The ground-state spin of Mn₁₀ as a 10-site fragment of the kagome lattice

Sites 1…6 are Mn³⁺ (s = 2); sites 7, 8, 9, 10 are Mn⁴⁺ (s = 3/2). H = Σ J Sᵢ·Sⱼ over 13 bonds (model values, cm⁻¹):
J = 40 on 4–7, 5–7, 6–8
J = −20 on 8–9, 8–10, 9–10
J = 10 on 1–2, 1–3, 2–3, 3–5, 3–6, 4–5, 5–6
Without diagonalizing, which total spin from 0 to 18 has the least energy E(S)? M is the total Sᶻ.

Bounds are rounded outwards (lower ones down, upper ones up). Differences and the percentage come from the printed bounds.

Lieb–Mattis fails on the loop 1–2–3–1, with its 3 antiferromagnetic bonds. A best collinear state turns 2, 4, 5, 6 down and frustrates 1–3, 4–5, 5–6, for an energy −775 + 2×120 = −535 and |M| = 2. Others tie with it at |M| = 3 and 7.

S(A) sums the spins on the sites A, and a ⊗ b → c gives the sizes of two spins and of their sum. In a coupled state Sᵢ acts as gᵢS(A) (projection theorem), with g = 1 at first. Joining A to B adds the energy K times the product S(A)·S(B), where K = Σ J gᵢgⱼ over the bonds between them:
  Align S(4,5) to 4: g = 1/2, inner bonds 10×4 = 40.
  Align S(9,10) to 3: g = 1/2, inner bonds −20×2.25 = −45.
  S₁ with S₂, 2 ⊗ 2 → 1: product (2 − 6 − 6)/2 = −5, K = 10, energy −50; g scales by 1/2 and 1/2.
  S(1,2) with S₃, 1 ⊗ 2 → 1: product (2 − 2 − 6)/2 = −3, K = 2×10×(1/2) = 10, energy −30; g scales by (2 − 3)/2 = −1/2 and 3/2.
  S(4,5) with S₇, 4 ⊗ 3/2 → 5/2: product (8.75 − 20 − 3.75)/2 = −7.5, K = 2×40×(1/2) = 40, energy −300; g scales by (20 − 7.5)/8.75 = 10/7 and −3/7.
  S(1,2,3) with S(4,5,7), 1 ⊗ 5/2 → 5/2: product (8.75 − 2 − 8.75)/2 = −1, K = 10×(5/7)×(3/2) = 75/7, energy −75/7; g scales by (2 − 1)/8.75 = 4/35 and 31/35.
  S(1…5,7) with S₈, 5/2 ⊗ 3/2 → 4: product (20 − 8.75 − 3.75)/2 = 3.75, K = 0, energy 0; g scales by (8.75 + 3.75)/20 = 5/8 and 3/8.
  S(1…5,7,8) with S₆, 4 ⊗ 2 → 2: product (6 − 20 − 6)/2 = −10, K = 10×(3/28) + 10×(155/392) + 40×(3/8) = 3925/196, energy −19625/98; g scales by (20 − 10)/6 = 5/3 and −2/3.
  S(1…8) with S(9,10), 2 ⊗ 3 → 5: product (30 − 6 − 12)/2 = 6, K = −2×20×(1/2)×(5/8) = −12.5, energy −75.
So min E ≤ 40 − 45 − 50 − 30 − 300 − 75/7 − 19625/98 − 75 = −65755/98, with S = 5. A matrix-product state certifies E(4) ≤ −697.49. Any sector with a lower bound above that is out.

Split H − 30M into solvable pieces, whose minima add up to a lower bound. M′ is a piece's own M:
  40 S₆·S₈ − 30M′ is least at 2 ⊗ 3/2 → 1/2: 40×(−4.5) − 30×(1/2) = −195
  −20 S₈·S₉ is least at 3/2 ⊗ 3/2 → 3: 20×(−2.25) = −45; likewise S₈·S₁₀
  −20 S₉·S₁₀ is least at 3/2 ⊗ 3/2 → 3: 20×(−2.25) = −45
  30 S₇·S(4,5) is least at 3/2 ⊗ 4 → 5/2: 30×(−7.5) = −225
  5 S(1,2,3)² − 30M′ is least at spin 2: 5×6 − 30×2 = −30
  5 S(3,5,6)² is least at spin 0: 5×0 = 0
  5 S(4,5,7)² − 30M′ is least at spin 5/2: 5×8.75 − 30×(5/2) = −31.25
Bonds in several pieces get their full J: 30 + 10 = 40 on 4–7, 5–7 (and bonds equivalent by symmetry). The pieces' fields total 30 on 1…8; 0 on 9, 10. The field missing on single spins costs at most 2×30×(3/2) = 90. Subtract the squares' s(s+1) terms, 258.75. The sum is −195 − 2×45 − 45 − 225 − 30 − 31.25 − 90 − 258.75 = −965, so at M = S, E(S) ≥ −965 + 30S. That reaches −697.49 at S ≈ 8.92, and excludes S ≥ 9.

A moment bound minimizes ⟨H⟩ requiring only ⟨O†O⟩ ≥ 0 for spin polynomials O of a given degree (at degree 3, scalars and vectors on connected sites), and that S² acts as S(S+1) in the moments used. Optimality adds two facts about a sector's lowest state: ⟨[H, Sᵢ·Sⱼ×Sₖ]⟩ = 0, and ⟨[O, [H, O]]⟩ ≥ 0 for O = Σ c Sᵢ·Sⱼ. Certified bounds on E(S) (costs are for S = 4), with a dash where one wasn't run:
S | multiplets | degree 1 (30 moments, <0.1 s) ≥ | degree 2 (552, 0.3 s) ≥ | + optimality (552, 0.6 s) ≥ | + degree 3 (1516, 2 s) ≥ | trial ≤
0 | 10,300 | −883.88 | −685.55 | – | – | –
1 | 29,325 | −894.60 | −691.23 | – | – | –
2 | 44,005 | −901.92 | −695.92 | – | – | –
3 | 52,585 | −908.00 | −699.79 | −699.28 | −696.05 | −694.83
4 | 54,645 | −912.41 | −702.54 | −702.00 | −698.79 | −697.49
5 | 51,035 | −914.22 | −702.57 | −701.81 | −698.33 | −697.34
6 | 43,481 | −911.72 | −692.95 | – | – | −687.45
7 | 34,029 | −902.86 | −674.84 | – | – | –
8 | 24,525 | −886.35 | −648.67 | – | – | –
The spins not listed are already excluded.

Degree 1 removes none; degree 2 removes S = 0, 1, 2, 6, 7 and 8; optimality removes none; degree 3 removes S = 3. E(4) is enclosed to 1.3 cm⁻¹ (0.19% of 697.49). The bounds don't decide between S = 4 and 5. The trial energy for S = 5 is 0.15 cm⁻¹ above that for 4, and E(5) is enclosed to 0.99. The collinear 2, 3 and 7 are ruled out.

Uncertified mean ⟨Sᶻᵢ⟩ at M = S = 4 in the last relaxation (trial state in brackets): −0.02 (0.002) on {1,2}, −0.04 (−0.11) on {3}, 1.40 (1.49) on {4}, 1.30 (1.37) on {5}, −1.30 (−1.26) on {6}, −0.84 (−0.89) on {7}, 1.02 (0.99) on {8}, 1.25 (1.20) on {9,10}. Over all sites they add up to M, apart from rounding.